Cutting planes from counting electrons and coupling spins: 6 electrons in 6 orbitals of triplet 1,3,5-triazine

Triplet 1,3,5-triazine (C₃H₃N₃, SMILES c1ncncn1, with its heavy atoms numbered from the left). Bond lengths in Å: C1–N2, N4–C5 1.40; C5–N6, C1–N6 1.30. We keep 6 electrons in 6 localized ROHF/6-31G orbitals of the triplet, and freeze the other 36. Filled in the mean field: 1 = σ(C1–N6), 2 = π(C1–N6–C5). Half filled: 3 = sp(N6), 4 = p(C1) − p(N2) + p(N4) − p(C5). Empty: 5 = π*(C1–N6–C5), 6 = σ*(C1–N6).

H = Σ h_pq E_pq + ½ Σ (pq|rs)(E_pq E_rs − δ_qr E_ps), where E_pq = a_p†a_q + b_p†b_q, and a and b annihilate up and down electrons. Our bounds are for this finite model, defined by these rounded integrals, with h_pq = h_qp, (pq|rs) = (qp|rs) = (rs|pq) and all others zero. Repulsion integrals under 5 were replaced by their mean field. All energies are in millihartree.
h11 = −3804, h22 = −2915, h33 = −2872, h44 = −1707, h55 = −2148, h66 = −2300, h13 = 14, h16 = 327, h24 = −92, h25 = 441, h36 = −19, h45 = −126
(11|11) = 813, (11|22) = 544, (11|33) = 541, (11|44) = 325, (11|55) = 466, (11|66) = 711, (22|22) = 522, (22|33) = 491, (22|44) = 306, (22|55) = 441, (22|66) = 497, (33|33) = 601, (33|44) = 282, (33|55) = 414, (33|66) = 492, (44|44) = 329, (44|55) = 335, (44|66) = 334, (55|55) = 430, (55|66) = 458, (66|66) = 692
(12|12) = 61, (13|13) = 53, (14|14) = 11, (15|15) = 22, (16|16) = 156, (23|23) = 26, (24|24) = 41, (25|25) = 104, (26|26) = 23, (35|35) = 17, (36|36) = 33, (45|45) = 98, (46|46) = 11, (56|56) = 28
(11|13) = −25, (11|16) = −78, (11|24) = 55, (11|25) = −111, (11|36) = −16, (11|45) = 63, (22|16) = −88, (22|25) = −115, (22|36) = 16, (33|13) = 41, (33|16) = −113, (33|25) = −130, (33|36) = 20, (44|13) = −18, (44|16) = 20, (44|25) = 24, (44|36) = −6, (55|13) = −6, (55|16) = −35, (55|25) = −44, (66|13) = −36, (66|16) = −23, (66|24) = 60, (66|25) = −76, (66|36) = −16, (66|45) = 84
(12|14) = 18, (12|15) = −21, (12|23) = 11, (12|26) = −18, (12|35) = −15, (12|46) = 11, (12|56) = 36, (13|16) = −25, (13|24) = −6, (13|25) = −20, (13|36) = −16, (13|45) = −11, (14|46) = 10, (14|56) = 14, (15|23) = −10, (15|26) = 21, (15|35) = 8, (15|46) = 7, (15|56) = −8, (16|24) = 27, (16|25) = 85, (16|36) = −32, (16|45) = 44, (23|35) = −19, (24|36) = −16, (24|45) = 59, (25|36) = −16, (26|46) = 7, (26|56) = −7, (35|56) = −7, (36|45) = −21, (46|56) = 12

How far can a lower bound on the energy E of the lowest triplet be raised by linear inequalities that can be derived by hand, with no new matrix conditions? The variational 2-RDM (two-electron reduced density matrix) lower bound, or bootstrap, is a semidefinite program. Its unknowns are the one- and two-body moments (expectation values), and it minimizes ⟨H⟩ under conditions that the true state meets. The moments that it finds, the minimizer, need not be those of any state. They can be taken real, and averaged over spin rotations and the changes of orbitals' signs that leave H unchanged. For an open shell, averaging over rotations makes the program smaller but the bound weaker. We start with the sum rules ⟨N⟩ = 6, ⟨E_pq N⟩ = 6⟨E_pq⟩ and ⟨S²⟩ = 2, and with ⟨O†O⟩ ≥ 0 for every O that removes two electrons (the P condition), adds two (Q) or moves one (G). At each step we try several further conditions, and keep the cheapest that gains at least two thirds as much as the best.

For orbital 1, say, n1 = E11, m1 = 2 − n1, q1 = n1 − 1, S1 is its spin, and z1, s1 and d1 project on zero, single and double occupation. A configuration lists the number of electrons in each orbital. The upper bound comes from a truncated configuration-interaction (CI) trial state, here CI in the configurations 221100, 211110, 201120, 111111, 021102, 121011, 221010 and 121101, at −11192.265. Its main configurations, with their weights rounded down, are 221100 95.8%, 211110 2.2%, 201120 0.96%, 111111 0.43%, 021102 0.27%, 121011 0.09%. We build several such states with the help of full CI, which is affordable here, and pick one with a small error. Full CI also guides the search, by showing how much is left to gain. Numbers are computed in floating point unless they are called proved. Proved bounds are rounded outwards. Unproved energies and gains can be off by 1 in their last digit, as we round them so that they add up. Working uses the printed numbers, an expectation value given without working uses the unrounded moments, and a 0 may be a small number rounded.

Step 1. P, Q and G give −11212.286, which leaves a gap of 20.021. We show a few of the moments, rounded, in units of 10⁻³. We mostly pick ones that differ a lot from the trial state's, or that a test below depends on.
moment | meaning | trial state | minimizer
q3 | excess electrons in sp(N6) | 0 | 63
s3 | sp(N6) singly occupied | 1000 | 937
s4 | orbital 4 singly occupied | 999 | 939
z2 | π(C1–N6–C5) empty | 10 | 25
S2·S3 | spin correlation of π(C1–N6–C5) and sp(N6) | 6 | 18
E52 | an electron from π(C1–N6–C5) to π*(C1–N6–C5) | 41 | 70
E52² | a pair from π(C1–N6–C5) to π*(C1–N6–C5) | −192 | −275
Against the trial state, the minimizer changes the terms of H that move no electrons by +23.59. Among the others, it saves most on moving an electron from π(C1–N6–C5) to π*(C1–N6–C5) (−10.45), then a pair from π(C1–N6–C5) to π*(C1–N6–C5) (−8.62), then two electrons from σ(C1–N6) and π(C1–N6–C5) to π*(C1–N6–C5) and σ*(C1–N6) (−5.49).

To find the numbered tests, we scan thousands of simple inequalities at the minimizer, and pick a few that it breaks, favouring short ones with a large estimated gain.

(1) The spin of sp(N6) can couple to π(C1–N6–C5) only while that holds one electron, and S2·S3 is −¾ in a singlet and ¼ in a triplet. So S2·S3 ≤ ¼ s2.
⟨¼ s2 − S2·S3⟩ = ¼(32) − 18 = −10, which is impossible. The trial state gives 1.1.

(2) Let T = S3 + S6, the spin of sp(N6) and σ*(C1–N6), and R = S − T. They must couple to spin 1, so T·S = ½(S² + T² − R²) is 0 if T² = 0, and otherwise has these ranges: T² = ¾, −½ to 1; T² = 2, −1 to 2. So 4 T² − 3 T·S ≥ 0.
⟨T²⟩ = ⟨¾ s3 + ¾ s6 + 2 S3·S6⟩ = ¾(937) + ¾(6) + 2(2) ≈ 711
⟨T·R⟩ = ⟨S1·S3 + S2·S3 + S3·S4 + S3·S5 + S1·S6 + S2·S6 + S4·S6 + S5·S6⟩ = 3 + 18 + 233 + 13 + (−5) + 3 + 4 + (−4) = 265
With T·S = T² + T·R, ⟨4 T² − 3 T·S⟩ = ⟨T² − 3 T·R⟩ = 711 − 3(265) = −84, which is impossible. The trial state gives 39. Mixing in 84/123 ≈ 68% of the trial state would repair it, so alone it can close at most that much of the gap.

(3) While sp(N6) holds one electron, the other orbitals have spin ½ or 3/2, to make 1 in all. Then S3·S = ½(S² + S3² − (S − S3)²) is 1 or −½. So S3·S ≤ s3.
⟨S3·S⟩ = ⟨¾ s3 + S1·S3 + S2·S3 + S3·S4 + S3·S5 + S3·S6⟩ = ¾(937) + 3 + 18 + 233 + 13 + 2 ≈ 972
⟨s3 − S3·S⟩ = 937 − 972 = −35, which is impossible. The trial state gives 7.7. So alone it can close at most 35/42.7 ≈ 82% of the gap.

A condition's cost is its number of Lagrange multipliers: one for an equation or inequality, and r(r + 1)/2 for each spin block with r rows, which makes 2034 for P, Q and G. Its gain is the rise in the bound when we add it and solve again.
condition | cost | gain
(1) alone | 1 | 0.903
(2) alone | 1 | 1.950
(3) alone | 1 | 2.954
(3) for every choice of orbitals | 6 | 2.954
(2) for every choice of orbitals | 15 | 2.611
(1) for every choice of orbitals | 30 | 1.520
We keep (3) alone, and the gap falls to 17.067.

Step 2. The unit is now 10⁻⁴.
moment | meaning | trial state | minimizer
d6 | σ*(C1–N6) doubly occupied | 28 | 71
q3 | excess electrons in sp(N6) | 0 | 365
s3 | sp(N6) singly occupied | 10000 | 9631
S4·S6 | spin correlation of orbital 4 and σ*(C1–N6) | −2 | 34
E52 | an electron from π(C1–N6–C5) to π*(C1–N6–C5) | 411 | 578

(4) The spin of orbital 4 can couple to σ*(C1–N6) only while that holds one electron. So S4·S6 ≤ ¼ s6.
⟨¼ s6 − S4·S6⟩ = ¼(51) − 34 = −21.25, which is impossible. The trial state gives 15.8. So alone it can close at most 21.25/37.05 ≈ 57% of the gap.

(5) An odd number of electrons in orbital 4 leaves a net spin. With Y = q4 and T = 2 S1 − S4 + 2 S6, Y + 2Tz is odd, so its square is at least 1, and averaging over rotations gives 3Y² + 4T² ≥ 3.
⟨Y²⟩ = ⟨1 − s4⟩ = 10000 − 9626 = 374
⟨T²⟩ = ⟨3 s1 + ¾ s4 + 3 s6 − 4 S1·S4 + 8 S1·S6 − 4 S4·S6⟩ = 3(76) + ¾(9626) + 3(51) − 4(32) + 8(−38) − 4(34) = 7032.5
⟨3Y² + 4T² − 3⟩ = 3(374) + 4(7032.5) − 30000 = −748, which is impossible. The trial state gives 372. So alone it can close at most 748/1120 ≈ 67% of the gap.

(6) The spin of σ*(C1–N6) can't pair fully with σ(C1–N6) and π*(C1–N6–C5) at once. They have spin j ≤ 1, and its product with a spin ½ is at least −(j + 1)/2. So S6·(S1 + S5) ≥ −s6.
⟨s6 + S1·S6 + S5·S6⟩ = 51 + (−38) + (−36) = −23, which is impossible. The trial state gives 7. So alone it can close at most 23/30 ≈ 77% of the gap.

A triangle inequality says that the probabilities of an occupation pattern on three spin orbitals and of its opposite have a nonnegative sum.
condition | cost | gain
(4) alone | 1 | 0.168
(5) alone | 1 | 0.343
(6) alone | 1 | 0.145
(2) alone | 1 | 0.000
(4), (5) and (6) | 3 | 0.445
(2) for every choice of orbitals | 15 | 0.355
(4) for every choice of orbitals | 30 | 0.541
(5) for every choice of orbitals | 60 | 0.343
(6) for every choice of orbitals | 60 | 0.145
all triangle inequalities | 440 | 0.418
The last addition has cut the gain of (2) from 1.950 to 0.000. We keep (4), (5) and (6), and the gap falls to 16.622.

Step 3.
moment | meaning | trial state | minimizer
s3 | sp(N6) singly occupied | 10000 | 9654
m1n6 | holes in σ(C1–N6) times electrons in σ*(C1–N6) | 168 | 298
m2n5 | holes in π(C1–N6–C5) times electrons in π*(C1–N6–C5) | 656 | 1134
S1·S5 | spin correlation of σ(C1–N6) and π*(C1–N6–C5) | 11 | 30
E52 | an electron from π(C1–N6–C5) to π*(C1–N6–C5) | 411 | 563

(7) An odd number of electrons in σ(C1–N6), orbital 4 and σ*(C1–N6) leaves a net spin. With Y = m1 + q4 − n6 and T = S1 − S4 + S6, Y + 2Tz is odd, so 3Y² + 4T² ≥ 3.
⟨Y²⟩ = ⟨1 + m1 + n6 + 2 z1 − s4 + 2 d6 + 2 m1q4 − 2 m1n6 − 2 q4n6⟩ = 10000 + 181 + 190 + 2(56) − 9646 + 2(64) + 2(−74) − 2(298) − 2(−48) = 317
⟨T²⟩ = ⟨¾ s1 + ¾ s4 + ¾ s6 − 2 S1·S4 + 2 S1·S6 − 2 S4·S6⟩ = ¾(69) + ¾(9646) + ¾(63) − 2(16) + 2(−35) − 2(12) = 7207.5
⟨3Y² + 4T² − 3⟩ = 3(317) + 4(7207.5) − 30000 = −219, which is impossible. The trial state gives 96. So alone it can close at most 219/315 ≈ 70% of the gap.

(8) X = m2 − q4 − n5, or 3 less the electrons in π(C1–N6–C5), orbital 4 and π*(C1–N6–C5), takes integer values, so X² ≥ X.
⟨X⟩ = ⟨m2 − q4 − n5⟩ = 751 − (−349) − 748 = 352
⟨X²⟩ = ⟨1 + m2 + n5 + 2 z2 − s4 + 2 d5 − 2 m2q4 − 2 m2n5 + 2 q4n5⟩ = 10000 + 751 + 748 + 2(200) − 9646 + 2(193) − 2(−12) − 2(1134) + 2(−51) = 293
⟨½X(X − 1)⟩ = ½(293) − ½(352) = −29.5, which is impossible. The trial state gives 0.

(9) The spin of π*(C1–N6–C5) can couple to σ(C1–N6) only while that holds one electron. So S1·S5 ≤ ¼ s1.
⟨¼ s1 − S1·S5⟩ = ¼(69) − 30 = −12.75, which is impossible. The trial state gives 2.8. So alone it can close at most 12.75/15.55 ≈ 82% of the gap.

condition | cost | gain
(7) alone | 1 | 0.089
(8) alone | 1 | 0.057
(9) alone | 1 | 0.121
(2) for every choice of orbitals | 15 | 0.090
(8) for every choice of orbitals | 20 | 0.057
(9) for every choice of orbitals | 30 | 0.272
(7) for every choice of orbitals | 60 | 0.089
all triangle inequalities | 440 | 0.106
We keep (9) for every choice of orbitals, and the gap falls to 16.350.

One more scan finds no promising inequality that differs much from the earlier tests, so we stop.

Erdahl's T1 condition is ⟨O†O + OO†⟩ ≥ 0 for any sum O of products of three annihilators. The three-body terms cancel. T2 is like T1, but for products of a creator followed by two annihilators. T2′ extends T2 by letting each of its two squares add its own single annihilators, on any of the same orbitals, to O.
These three additions cost 34, and close 18% of the gap. Leaving out each addition in turn would lose 1.955, 0.176 and 0.272. For comparison, P, Q and G would leave 7.470 with all of T1 at a cost of 2695, or 5.264 with all of T2′ at a cost of 30201. On top of all of T2′, our inequalities would add next to nothing.

For the member of the multiplet with Sz = S, which S₊ annihilates, instead of the average over rotations, P, Q and G alone would cost 5772 and leave an energy gap of 5.718.

For the conditions that we kept, the Lagrange multipliers write H as a constant plus terms with nonnegative expectation values (a sum-of-squares certificate, too long to print). Rounding them and the trial state, checking in exact arithmetic and rounding the result outwards proves −11208.615 ≤ E ≤ −11192.264.
Evaluating the certificate in the trial state shows where the remaining gap is, rounded so as to add up: 2.007 in P, 2.266 in Q, 10.735 in G, 0.911 in (3), 0.280 in (4), (5) and (6) and 0.151 in (9) for every choice of orbitals. Full CI gives −11196.006, so 3.741 of the gap is the trial state's own error.